A one-dimensional mixture of three Bose gases and one Fermi gas with contact repulsion

Spinless particles fill an infinite line, with ħ = 1, total density 1 and pair potentials λc δ(x − x′). We bound the ground-state energy per particle, E, at λ = 0.05, 0.2, 0.5 and 10.

Species | Density | Mass | c with A | c with B | c with C | c with D
A (boson) | 0.1 | 1 | 4 | 1 | 0 | 0
B (boson) | 0.5 | 1 | 1 | 2 | 2 | 2
C (boson) | 0.1 | 1 | 0 | 2 | 3 | 1
D (fermion) | 0.3 | 1 | 0 | 2 | 1 | –

Bounds on E and e(γ) are rounded outwards (lower ones down, upper ones up). Gaps come from the printed numbers.

A Lieb–Liniger gas of density n, inverse mass μ and coupling g has the energy density μn³e(γ)/2, with γ = g/(μn). Here e rises from γ at weak coupling to π²/3, and is enclosed from its integral equation, at the unrounded γ. The lowest state of any symmetry is bosonic, so this is a lower bound for any set of species that share μ and g. Split H into such pieces, where the μ's of those that hold a species add to at most its 1/mass, and the g's of those that hold a pair to at most its λc. The pieces' energies add to a lower bound. Like fermions never meet, so their coupling counts as ∞.

λ | Piece | n | μ | g | γ | e(γ) ≥ | Energy
0.05 | BCD | 0.9 | 0.062 | 0.05 | 0.896 | 0.5871 | 0.01327
0.05 | AB | 0.6 | 0.27 | 0.012 | 0.0741 | 0.06587 | 0.00192
0.05 | BC | 0.6 | 0.655 | 0.03 | 0.0763 | 0.06776 | 0.00479
0.05 | BD | 0.8 | 0.0092 | 0.008 | 1.09 | 0.6809 | 0.00160
0.05 | A | 0.1 | 0.73 | 0.188 | 2.58 | 1.234 | 0.00045
0.05 | C | 0.1 | 0.283 | 0.07 | 2.47 | 1.203 | 0.00017
0.05 | D | 0.3 | 0.9288 | ∞ | ∞ | 3.289 | 0.04124
So E ≥ 0.0634. Unused coupling: AB 0.038, BC 0.02, BD 0.042.
0.2 | BCD | 0.9 | 0.25 | 0.2 | 0.889 | 0.5835 | 0.0532
0.2 | BD | 0.8 | 0.23 | 0.2 | 1.09 | 0.6809 | 0.0401
0.2 | A | 0.1 | 1 | 0.8 | 8.00 | 2.146 | 0.0011
0.2 | C | 0.1 | 0.75 | 0.4 | 5.33 | 1.822 | 0.0007
0.2 | D | 0.3 | 0.52 | ∞ | ∞ | 3.289 | 0.0231
So E ≥ 0.118. Unused coupling: AB 0.2, BC 0.2.
0.5 | BCD | 0.9 | 0.53 | 0.5 | 1.05 | 0.6625 | 0.1280
0.5 | BD | 0.8 | 0.465 | 0.5 | 1.34 | 0.7969 | 0.0949
0.5 | A | 0.1 | 1 | 2 | 20.0 | 2.724 | 0.0014
0.5 | C | 0.1 | 0.47 | 1 | 21.3 | 2.753 | 0.0006
0.5 | D | 0.3 | 0.005 | ∞ | ∞ | 3.289 | 0.0002
So E ≥ 0.225. Unused coupling: AB 0.5, BC 0.5.
10 | BCD | 0.9 | 0.75 | 10 | 14.8 | 2.564 | 0.7009
10 | BD | 0.8 | 0.25 | 10 | 50.0 | 3.042 | 0.1947
10 | A | 0.1 | 1 | 40 | 400 | 3.257 | 0.0016
10 | C | 0.1 | 0.25 | 20 | 800 | 3.273 | 0.0004
So E ≥ 0.897. Unused coupling: AB 10, BC 10.

From above, a group of species shares one Lieb–Liniger wavefunction, with μ averaged over its particles and g over its pairs. Groups that overlap are independent, and add the mean field λc n n′ for each two of their species. Separate domains divide the line; n is then the density inside one, and its energy is weighted by its share.

λ | Group | Domain (share) | n | μ | g | γ | e(γ) ≤ | Energy
0.05 | A | 1 (1) | 0.1 | 1 | 0.2 | 2.00 | 1.051 | 0.00053
0.05 | BC | 1 (1) | 0.6 | 1 | 73/720 | 0.169 | 0.1414 | 0.01527
0.05 | D | 1 (1) | 0.3 | 1 | ∞ | ∞ | 3.290 | 0.04442
Mean field adds 0.01900, so E ≤ 0.0793.
0.2 | A | 1 (1) | 0.1 | 1 | 0.8 | 8.00 | 2.147 | 0.0011
0.2 | BC | 1 (1) | 0.6 | 1 | 73/180 | 0.676 | 0.4694 | 0.0507
0.2 | D | 1 (1) | 0.3 | 1 | ∞ | ∞ | 3.290 | 0.0444
Mean field adds 0.0760, so E ≤ 0.173.
0.5 | A | 1 (1) | 0.1 | 1 | 2 | 20.0 | 2.72421 | 0.001362
0.5 | BC | 1 (1) | 0.6 | 1 | 73/72 | 1.69 | 0.937280 | 0.101226
0.5 | D | 1 (1) | 0.3 | 1 | ∞ | ∞ | 3.28987 | 0.044413
Mean field adds 0.190000, so E ≤ 0.338.
10 | A | 1 (0.36) | 5/18 | 1 | 40 | 144 | 3.2004 | 0.01235
10 | D | 1 (0.36) | 5/6 | 1 | ∞ | ∞ | 3.2899 | 0.34270
10 | BC | 2 (0.64) | 15/16 | 1 | 365/18 | 21.6 | 2.7610 | 0.72800
So E ≤ 1.084.

Method | λ = 0.05 | λ = 0.2 | λ = 0.5 | λ = 10
E ≥, pieces of one species (0.04 s per λ) | 0.0556 | 0.080 | 0.112 | 0.234
E ≥, pieces of up to two species (0.09 s) | 0.0607 | 0.107 | 0.198 | 0.726
E ≥, pieces of up to three species (0.09 s) | 0.0634 | 0.118 | 0.225 | 0.897
E ≥, pieces of up to four species (0.09 s) | 0.0634 | 0.118 | 0.225 | 0.897
E ≤, all independent | 0.0797 | 0.177 | 0.353 | 5.035
E ≤, one group | 1.6450 | 1.645 | 1.645 | 1.645
E ≤, all apart | 0.1783 | 0.349 | 0.557 | 1.462
E ≤, best grouping | 0.0793 | 0.173 | 0.338 | 1.084
best gap/upper bound | 20% | 32% | 33% | 17%